Casimir bounds for Cr₁₂ as a 12-site fragment of the simple cubic lattice

All 12 sites are Cr³⁺ (s = 3/2). H = Σ J Sᵢ·Sⱼ over 15 bonds (model values, cm⁻¹):
J = 16 on 1–2, 1–7, 2–3, 2–8, 4–5, 4–7, 5–6, 5–8, 7–8, 7–9, 7–11, 8–10, 8–12, 9–10, 11–12
Bound E₀, the lowest of its 1.7×10⁷ energies, by splitting H into solvable pieces.

Bounds, including those in the coupled state's steps, are rounded outwards (lower ones down, upper ones up). Gaps, the slack and its shares come from the printed numbers.

If H is a sum of pieces, E₀ is at least the sum of their lowest eigenvalues. S(A) sums the spins on the sites A, so S(A)² = Σ s(s+1) + 2Σ Sᵢ·Sⱼ. Two such spins of sizes a and b, coupled to c (written a ⊗ b → c), have S(A)·S(B) = [c(c+1) − a(a+1) − b(b+1)]/2. Images are under the 4 symmetries generated by (9 11)(10 12) and (1 4)(2 5)(3 6).

Minimizing each bond, E₀ ≥ −15×16×(3/2)×(3/2 + 1) = −900. That would need S₇·S(1,4,8,9,11) = −5×3.75 = −18.75, below its minimum −12.75.

A star is a site with some of its neighbours. A linear program shares the couplings among stars:
  16 S₇·S(1,4,8,9,11) ≥ −16×(3/2)×(15/2 + 1) = −204
  16 S₂·S(1,3,8) ≥ −16×(3/2)×(9/2 + 1) = −132; likewise S₅·S(4,6,8)
  16 S₁₀·S(8,9) ≥ −16×(3/2)×(3 + 1) = −96; likewise S₁₂·S(8,11)
So E₀ ≥ −204 − 2×132 − 2×96 = −660. Bicliques such as S(1,8)·S(2,7) gain nothing.

Any state's mean energy bounds E₀ from above. A collinear state with 2, 5, 7, 10, 12 down satisfies every bond and gives −15×36 = −540. In a coupled state Sᵢ acts as gᵢS(A) (projection theorem), with g = 1 at first. Joining A to B adds the energy K times the product S(A)·S(B), where K = Σ J gᵢgⱼ over the bonds between them:
  Align S(1,11) to 3: g = 1/2.
  Align S(4,6,8) to 9/2: g = 1/3.
  Align S(7,12) to 3: g = 1/2.
  S(4,6,8) with S₅, 9/2 ⊗ 3/2 → 3: product (12 − 24.75 − 3.75)/2 = −8.25, K = 3×16×(1/3) = 16, energy −132; g scales by (24.75 − 8.25)/12 = 11/8 and −3/8.
  S(4,5,6,8) with S₉, 3 ⊗ 3/2 → 9/2: product (24.75 − 12 − 3.75)/2 = 4.5, K = 0, energy 0; g scales by (12 + 4.5)/24.75 = 2/3 and 1/3.
  S(4,5,6,8,9) with S₁₀, 9/2 ⊗ 3/2 → 3: product (12 − 24.75 − 3.75)/2 = −8.25, K = 16×(11/36) + 16×(1/3) = 92/9, energy −253/3; g scales by (24.75 − 8.25)/12 = 11/8 and −3/8.
  S(1,11) with S(4,5,6,8,9,10), 3 ⊗ 3 → 6: product (42 − 12 − 12)/2 = 9, K = 0, energy 0; g scales by 1/2 and 1/2.
  S(1,4,5,6,8,9,10,11) with S(7,12), 6 ⊗ 3 → 3: product (12 − 42 − 12)/2 = −21, K = 3×16×(1/4)×(1/2) + 3×16×(121/576)×(1/2) + 16×(11/48)×(1/2) = 12.875, energy −270.375; g scales by (42 − 21)/12 = 7/4 and −3/4.
  S(1,4…12) with S₃, 3 ⊗ 3/2 → 9/2: product (24.75 − 12 − 3.75)/2 = 4.5, K = 0, energy 0; g scales by (12 + 4.5)/24.75 = 2/3 and 1/3.
  S(1,3…12) with S₂, 9/2 ⊗ 3/2 → 3: product (12 − 24.75 − 3.75)/2 = −8.25, K = 16×(7/24) + 16×(1/3) + 16×(847/3456) = 3007/216, energy < −114.85.
So E₀ ≤ −132 − 253/3 − 270.375 − 114.85 < −601.55, with S = 3.

method | certified E₀ | relative gap to −630.01
15 bonds | ≥ −900.00 | 43%
+ 66 stars | ≥ −660.00 | 4.8%
+ 4 bicliques | ≥ −660.00 | 4.8%
+ mixtures of S(A)², S(B)², S(A)·S(B) on pairs, ≤ 6 connected sites, stars or bicliques (0.5 s) | ≥ −660.00 | 4.8%
SDP, ⟨O†O⟩ ≥ 0 for O linear in the spins (30 moments, <0.1 s) | ≥ −900.01 | 43%
SDP, O quadratic (765 moments, 0.8 s) | ≥ −631.95 | 0.31%
collinear | ≤ −540.00 | 14%
coupled | ≤ −601.55 | 4.5%
matrix-product state (80 multiplets kept, S = 3, 2 s) | ≤ −630.01 | 0

Uncertified ⟨Sᵢ·Sⱼ⟩, averaged over images, in the matrix-product state (coupled state in brackets): −2.74 (−2.58) on 1–2, −2.51 (−2.42) on 1–7, −2.90 (−2.75) on 2–3, −2.32 (−2.39) on 2–8, −2.38 (−2.21) on 7–8, −2.47 (−2.52) on 7–9, −2.52 (−2.36) on 8–10, −3.04 (−2.69) on 9–10. The last split's slack, −630.01 + 660 = 29.99, divides among its pieces by how far their means in that state (from unrounded correlations) exceed their minima:
piece | mean | minimum | share with images
16 S₁₀·S(8,9) | −88.9 | −96 | 47%
16 S₂·S(1,3,8) | −127.4 | −132 | 31%
16 S₇·S(1,4,8,9,11) | −197.4 | −204 | 22%